He₂³⁺ at a bond length of 0.5: bounding the mean inverse distance from a nucleus from both sides by a moment bootstrap

An electron moves around two fixed nuclei on the z axis: A, of charge 2, at z = −0.25, and B, of charge 2, at z = 0.25. Its distances are a from A and b from B. E is the ground-state energy. In atomic units, without the constant Coulomb energy between A and B,
  H = −∇²/2 + V, with V = −2/a − 2/b.
Take it as known from a trial state that E ≤ −5.80714. The trial state's other means are not bounds, however. The task is to bound the mean inverse distance from a nucleus in the exact state, without a basis set.

The configurations are |a − b| ≤ 0.5 ≤ a + b. Let c = (a² + b² − 0.25)/(2ab), the cosine of the angle between the directions to A and B. The lowest state is unique and has no nodes, so it is a function of a and b that is symmetric in a and b. With Δ = ∇²,
  |∇a|² = 1, |∇b|² = 1, ∇a·∇b = c, Δa = 2/a, Δb = 2/b.
The quantity to bound is the mean of O = 1/(2a) + 1/(2b). In the trial state, which comes from a large variational calculation, this mean is about 2.425 (computed).

Let ψ be the lowest state, ⟨X⟩ the mean of X with weight |ψ|², and g = ∇ ln ψ. For any function f, ⟨f(H − E)⟩ = 0, which after integrating by parts reads
  ⟨f|g|²/2 + f(V − E) − Δf/4⟩ = 0.
For any vector field Y, integrating by parts gives
  ⟨Y·g + div Y/2⟩ = 0,
where div(h∇v) = ∇h·∇v + hΔv. Here Y and ∇f must stay bounded near the charges, have no jumps, and grow at most like a power, so that no boundary term is left. The bootstrap keeps a few of these identities, forgets that they come from a wave function, and allows any probability distribution of the configuration and of g that satisfies them. The bound is the most extreme mean of any allowed distribution. An identity that this distribution already satisfies can't improve it alone. One that it violates may not either, if other distributions tie with it. To prove a bound, add the identities with multipliers, so that f and Y become sums. Completing the square in g gives
  ⟨f(V − E) − Δf/4 + div Y/2 − |Y|²/(2f)⟩ ≤ 0, provided that f ≥ 0.
As f ≥ 0, this stays true with E raised to −5.80714. Call the function in these brackets U. Then if O + U ≥ C everywhere, ⟨O⟩ ≥ C, and if O − U ≤ C everywhere, ⟨O⟩ ≤ C. “Proved” means that this was verified rigorously for all configurations by Bernstein subdivision. Proved bounds are rounded outwards. Limits are for ε → 0⁺, and a vanishing probability can still add to a mean that is large there. The distributions are rounded, so they meet even the kept identities only to within about 3% of their terms.

Each round scans a list of 16 simple identities for single additions, taking each f with its matching Y. It also looks for groups, by adding all the identities up to some degree and, if they gain, dropping the least useful in turn. It sets aside additions that gain too little, are numerically doubtful, or would bring more than 6 new identities or 14 in all. Of the rest it keeps the one with the largest estimate of ln(old gap/new gap)/(n + 1), even if another has a better bound. Here n is the number of identities added, and the gap is to the trial state's mean of O. Any other additions shown are picked afterwards, and only if their bounds are worse and don't nearly tie. The tests on the distributions also come afterwards, and play no part in the choice.

First the lower bound. Start with (1) and (2):
  (1) f = 1: ⟨|g|²⟩/2 − 2⟨1/a⟩ − 2⟨1/b⟩ − E = 0.
  (2) Y = ∇a + ∇b: ⟨∇a·g⟩ + ⟨∇b·g⟩ + ⟨1/a⟩ + ⟨1/b⟩ = 0.
With f = 0.5 and Y = 0.5∇a + 0.5∇b, ⟨O⟩ ≥ 1.9 is proved.
The allowed distribution with the smallest ⟨O⟩ is about this one (computed), which no wave function has:
  probability 1 at a = 1, b = 0.5 (on the axis, on the side of B), with g = −∇a − ∇b
  probability 0.81ε at a = 0.5 + ε, b = ε (at B), with g = −∇a − ∇b

Round 1. Some of the candidate identities, tested on this distribution with E = −5.80714:
  (3) f = a + b: ⟨(a + b)|g|²⟩/2 − ⟨1/a⟩/2 − ⟨1/b⟩/2 − 4 − 2⟨a/b⟩ − 2⟨b/a⟩ − E⟨a + b⟩ = 0.
    Here the left side is 3.00 − 0.50 − 1.41 − 4.00 − 4.81 − 1.00 + 8.71 ≈ −0.01.
  (4) f = a² + b²: ⟨(a² + b²)|g|²⟩/2 − 3 − 2⟨a²/b⟩ − 2⟨a⟩ − 2⟨b²/a⟩ − 2⟨b⟩ − E⟨a² + b²⟩ = 0.
    Here the left side is 2.50 − 3.00 − 4.41 − 2.00 − 0.50 − 1.00 + 7.26 ≈ −1.15.
  (5) Y = a²∇b + b²∇a: ⟨b²∇a·g⟩ + ⟨a²∇b·g⟩ + ⟨a²/b⟩ + ⟨b²/a⟩ + ⟨ac⟩ + ⟨bc⟩ = 0.
    Here the left side is −0.50 − 2.00 + 2.20 + 0.25 + 1.00 + 0.50 ≈ 1.45.
  (6) Y = a²∇a + b²∇b: ⟨a²∇a·g⟩ + ⟨b²∇b·g⟩ + 2⟨a⟩ + 2⟨b⟩ = 0.
    Here the left side is −2.00 − 0.50 + 2.00 + 1.00 ≈ 0.50.
  (7) Y = a∇b + b∇a: ⟨b∇a·g⟩ + ⟨a∇b·g⟩ + ⟨a/b⟩ + ⟨b/a⟩ + ⟨c⟩ = 0.
    Here the left side is −1.00 − 2.00 + 2.41 + 0.50 + 1.00 ≈ 0.91.
Adding identities to those kept so far would give (computed):
  (4), (5) and (6): ⟨O⟩ ≥ 2.13
  (3) and (7): ⟨O⟩ ≥ 2.28
Keep (3) and (7). Leaving one of them out would give, for example (computed):
  (3) alone: no gain (meaning under about 1% of what is left to gain)
With f = 0.633 + 0.294a + 0.294b and Y = (0.8 + b)∇a + (0.8 + a)∇b, ⟨O⟩ ≥ 2.273 is proved.
The allowed distribution with the smallest ⟨O⟩ is about this one (computed), which no wave function has:
  probability 0.78 at a = 0.9, b = 0.4 (on the axis, on the side of B), with g = −1.18∇a − 1.67∇b
  probability 0.22 at a = 0.25, b = 0.25 (between A and B, in the midplane), with g = −1.35∇a − 1.35∇b
  probability 0.023ε at a = 1/ε + 0.5, b = 1/ε (far away, on the axis, on the side of B), with g = −1.7∇a − 1.7∇b

Round 2. Some of the candidate identities, tested on this distribution with E = −5.80714:
  (8) f = a³ + b³: ⟨(a³ + b³)|g|²⟩/2 − 3⟨a⟩ − 3⟨b⟩ − 2⟨a³/b⟩ − 2⟨a²⟩ − 2⟨b³/a⟩ − 2⟨b²⟩ − E⟨a³ + b³⟩ = 0.
    Here the left side tends to +∞.
  (9) Y = a³∇b + b³∇a: ⟨b³∇a·g⟩ + ⟨a³∇b·g⟩ + ⟨a³/b⟩ + ⟨b³/a⟩ + 3⟨a²c⟩/2 + 3⟨b²c⟩/2 = 0.
    Here the left side tends to −∞.
  (10) Y = a³∇a + b³∇b: ⟨a³∇a·g⟩ + ⟨b³∇b·g⟩ + 5⟨a²⟩/2 + 5⟨b²⟩/2 = 0.
    Here the left side tends to −∞.
  (11) Y = a∇a + b∇b: ⟨a∇a·g⟩ + ⟨b∇b·g⟩ + 3 = 0.
    Here the left side is −2.08 − 0.97 + 3.00 ≈ −0.05.
  (4) as above.
    Here the left side tends to +∞.
  (5) as above.
    Here the left side tends to −∞.
  (6) as above.
    Here the left side tends to −∞.
Adding identities to those kept so far would give (computed):
  (8), (9) and (10): ⟨O⟩ ≥ 2.394
  (11): ⟨O⟩ ≥ 2.295
  (4), (5) and (6): ⟨O⟩ ≥ 2.392
Keep (8), (9) and (10). Leaving one of them out would give, for example (computed):
  (8) and (9) alone: ⟨O⟩ ≥ 2.391
  (8) and (10) alone: ⟨O⟩ ≥ 2.286
With f = 1.12 + 0.465a + 0.465b + 0.091a³ + 0.091b³ and Y = (1.56 + 1.8b − 0.09a³ + 0.4b³)∇a + (1.56 + 1.8a + 0.4a³ − 0.09b³)∇b, ⟨O⟩ ≥ 2.392 is proved.
The allowed distribution with the smallest ⟨O⟩ is left out, because once rounded it would make an addition that gains look useless.

Round 3. Some of the candidate identities:
  (12) f = a²b + ab²: ⟨(a²b + ab²)|g|²⟩/2 − ⟨a²/b⟩/2 − 3⟨a⟩/2 − ⟨b²/a⟩/2 − 3⟨b⟩/2 − 2⟨a²⟩ − 4⟨ab⟩ − ⟨ac⟩ − 2⟨b²⟩ − ⟨bc⟩ − E⟨a²b + ab²⟩ = 0.
  (13) Y = a²b∇a + ab²∇b: ⟨a²b∇a·g⟩ + ⟨ab²∇b·g⟩ + 4⟨ab⟩ + ⟨a²c⟩/2 + ⟨b²c⟩/2 = 0.
  (14) Y = a²b∇b + ab²∇a: ⟨ab²∇a·g⟩ + ⟨a²b∇b·g⟩ + 3⟨a²⟩/2 + 3⟨b²⟩/2 + 2⟨abc⟩ = 0.
  (15) f = ab: ⟨ab|g|²⟩/2 − ⟨a/b⟩/2 − ⟨b/a⟩/2 − 2⟨a⟩ − 2⟨b⟩ − ⟨c⟩/2 − E⟨ab⟩ = 0.
  (16) Y = ab∇a + ab∇b: ⟨ab∇a·g⟩ + ⟨ab∇b·g⟩ + ⟨a(3 + c)⟩/2 + ⟨b(3 + c)⟩/2 = 0.
Adding identities to those kept so far would give (computed):
  (12), (13) and (14): ⟨O⟩ ≥ 2.406
  (15) and (16): ⟨O⟩ ≥ 2.400
  (11): ⟨O⟩ ≥ 2.397
Keep (12), (13) and (14). Leaving one of them out would give, for example (computed):
  (12) and (13) alone: ⟨O⟩ ≥ 2.404
  (12) and (14) alone: ⟨O⟩ ≥ 2.396
With f = 1.2072 + 0.494a + 0.494b + 0.081a³ + 0.01a²b + 0.01ab² + 0.081b³ and Y = (1.7 + 1.9b + 0.05a³ − 0.7a²b + 0.6ab² + 0.36b³)∇a + (1.7 + 1.9a + 0.36a³ + 0.6a²b − 0.7ab² + 0.05b³)∇b, ⟨O⟩ ≥ 2.4054 is proved.
The allowed distribution with the smallest ⟨O⟩ is left out, because once rounded it would make an addition that gains look useless.

Round 4. Adding identities to those kept so far would give (computed):
  (5): no gain
  (11): ⟨O⟩ ≥ 2.4126
Keep (11). With f = 0.8728 + 0.5863a + 0.5863b + 0.0651a³ − 0.024a²b − 0.024ab² + 0.0651b³ and Y = (1.2514 + 0.4a + 1.68b − 0.04a³ − 0.7a²b + 0.4ab² + 0.48b³)∇a + (1.2514 + 1.68a + 0.4b + 0.48a³ + 0.4a²b − 0.7ab² − 0.04b³)∇b, ⟨O⟩ ≥ 2.4123 is proved.

Now the upper bound. Start with (1) and (2).
With f = 0.5 and Y = 1.5∇a + 1.5∇b, ⟨O⟩ ≤ 6.1 is proved.
The allowed distribution with the largest ⟨O⟩ is about this one (computed), which no wave function has:
  probability 1 at a = 1, b = 0.5 (on the axis, on the side of B), with g = −3∇a − 3∇b
  probability 9.2ε at a = 0.5 + ε, b = ε (at B), with g = −3∇a − 3∇b

Round 1. Some of the candidate identities, tested on this distribution with E = −5.80714:
  (15) as above.
    Here the left side is 9.00 − 3.30 − 0.25 − 2.00 − 1.00 − 0.50 + 2.90 ≈ 4.85.
  (16) as above.
    Here the left side is −3.00 − 3.00 + 2.00 + 1.00 ≈ −3.00.
  (3) as above.
    Here the left side is 27.0 − 0.5 − 5.6 − 4.0 − 13.2 − 1.0 + 8.7 ≈ 11.4.
  (7) as above.
    Here the left side is −3.00 − 6.00 + 6.60 + 0.50 + 1.00 ≈ −0.90.
  (11) as above.
    Here the left side is −6.00 − 3.00 + 3.00 ≈ −6.00.
  (4) as above.
    Here the left side is 22.5 − 3.0 − 8.6 − 2.0 − 0.5 − 1.0 + 7.3 ≈ 14.7.
  (5) as above.
    Here the left side is −1.50 − 6.00 + 4.30 + 0.25 + 1.00 + 0.50 ≈ −1.45.
  (6) as above.
    Here the left side is −6.00 − 1.50 + 2.00 + 1.00 ≈ −4.50.
Adding identities to those kept so far would give (computed):
  (15) and (16): no gain
  (3), (7) and (11): ⟨O⟩ ≤ 2.8
  (4), (5) and (6): ⟨O⟩ ≤ 3.1
Keep (3), (7) and (11). Leaving one of them out would give, for example (computed):
  (3) and (7) alone: ⟨O⟩ ≤ 3.3
  (3) and (11) alone: no gain
With f = 1.06 and Y = (2 − 1.5a + 1.5b)∇a + (2 + 1.5a − 1.5b)∇b, ⟨O⟩ ≤ 2.83 is proved.

Round 2. Adding identities to those kept so far would give (computed):
  (15) and (16): ⟨O⟩ ≤ 2.54
  (4), (5) and (6): ⟨O⟩ ≤ 2.50
Keep (4), (5) and (6). Leaving one of them out would give, for example (computed):
  (4) and (6) alone: ⟨O⟩ ≤ 2.53
  (4) and (5) alone: ⟨O⟩ ≤ 2.56
With f = 1.5946 − 0.97a − 0.97b + 0.3a² + 0.3b² and Y = (2.2 − 3a + 0.8b + 1.1a² − 0.6b²)∇a + (2.2 + 0.8a − 3b − 0.6a² + 1.1b²)∇b, ⟨O⟩ ≤ 2.507 is proved.
The allowed distribution with the largest ⟨O⟩ is about this one (computed), which no wave function has:
  probability 0.6 at a = 0.52, b = 0.21 (on the side of B), with g = −1.1∇a − 1.91∇b
  probability 0.28 at a = 1, b = 0.64 (on the side of B), with g = −1.33∇a − 2.18∇b
  probability 0.12 at a = 0.85, b = 0.85 (in the midplane), with g = −1.82∇a − 1.82∇b

Round 3. Some of the candidate identities, tested on this distribution with E = −5.80714:
  (15) as above.
    Here the left side is 1.78 − 1.02 − 0.27 − 1.39 − 0.81 − 0.27 + 1.92 ≈ −0.06.
  (16) as above.
    Here the left side is −0.99 − 1.04 + 1.26 + 0.75 ≈ −0.02.
  (12) as above.
    Here the left side is 2.77 − 0.66 − 1.04 − 0.13 − 0.61 − 1.06 − 1.33 − 0.43 − 0.46 − 0.28 + 2.84 ≈ −0.39.
  (14) as above.
    Here the left side is −0.647 − 0.928 + 0.793 + 0.342 + 0.507 ≈ 0.067.
  (13) as above.
    Here the left side is −0.89 − 0.66 + 1.33 + 0.19 + 0.09 ≈ 0.06.
  (8) as above.
    Here the left side is 3.25 − 2.08 − 1.22 − 1.85 − 1.06 − 0.34 − 0.46 + 3.43 ≈ −0.33.
  (9) as above.
    Here the left side is −0.50 − 1.38 + 0.93 + 0.17 + 0.56 + 0.28 ≈ 0.06.
  (10) as above.
    Here the left side is −1.31 − 0.51 + 1.32 + 0.57 ≈ 0.07.
Adding identities to those kept so far would give (computed):
  (15) and (16): ⟨O⟩ ≤ 2.480
  (12), (13) and (14): ⟨O⟩ ≤ 2.491
  (8), (9) and (10): ⟨O⟩ ≤ 2.496
Keep (15) and (16). Leaving one of them out would give, for example (computed):
  (15) alone: ⟨O⟩ ≤ 2.502
  (16) alone: no gain
With f = 1.6823 − 0.78a − 0.78b + 0.5a² − 0.6ab + 0.5b² and Y = (2.395 − 2.4a + 0.74b + 1.2a² − 1.2ab + 0.2b²)∇a + (2.395 + 0.74a − 2.4b + 0.2a² − 1.2ab + 1.2b²)∇b, ⟨O⟩ ≤ 2.483 is proved.
The allowed distribution with the largest ⟨O⟩ is about this one (computed), which no wave function has:
  probability 0.557 at a = 0.489, b = 0.247 (on the side of B), with g = −1.31∇a − 1.8∇b
  probability 0.25 at a = 0.84, b = 0.84 (in the midplane), with g = −1.75∇a − 1.75∇b
  probability 0.14 at a = 1.1, b = 0.6 (on the axis, on the side of B), with g = −1.25∇a − 2.22∇b
  probability 0.053 at a = 0.6, b = 0.1 (on the axis, on the side of B), with g = −1.08∇a − 2.03∇b

Round 4. Some of the candidate identities, tested on this distribution with E = −5.80714:
  (12) as above.
    Here the left side is 2.76 − 0.61 − 1.00 − 0.16 − 0.66 − 1.00 − 1.36 − 0.42 − 0.52 − 0.29 + 2.93 ≈ −0.33.
  (14) as above.
    Here the left side is −0.694 − 0.899 + 0.747 + 0.392 + 0.509 ≈ 0.055.
  (13) as above.
    Here the left side is −0.89 − 0.70 + 1.36 + 0.18 + 0.10 ≈ 0.05.
  (8) as above.
    Here the left side is 3.23 − 2.00 − 1.31 − 1.73 − 1.00 − 0.44 − 0.52 + 3.47 ≈ −0.30.
  (9) as above.
    Here the left side is −0.59 − 1.29 + 0.87 + 0.22 + 0.54 + 0.30 ≈ 0.05.
  (10) as above.
    Here the left side is −1.26 − 0.60 + 1.25 + 0.65 ≈ 0.04.
Adding identities to those kept so far would give (computed):
  (12), (13) and (14): ⟨O⟩ ≤ 2.459
  (8), (9) and (10): ⟨O⟩ ≤ 2.465
Keep (12), (13) and (14). Leaving one of them out would give, for example (computed):
  (12) and (13) alone: ⟨O⟩ ≤ 2.460
  (12) and (14) alone: ⟨O⟩ ≤ 2.464
With f = 1.318 + 0.085a + 0.085b + 0.15a² − 2.3ab + 0.15b² + 0.47a²b + 0.47ab² and Y = (2.214 − 1.13a + 1.16b + 0.3a² − 3.6ab + 0.2b² + 1.4a²b + 0.2ab²)∇a + (2.214 + 1.16a − 1.13b + 0.2a² − 3.6ab + 0.3b² + 0.2a²b + 1.4ab²)∇b, ⟨O⟩ ≤ 2.461 is proved.

Together, 2.4123 ≤ ⟨O⟩ ≤ 2.461.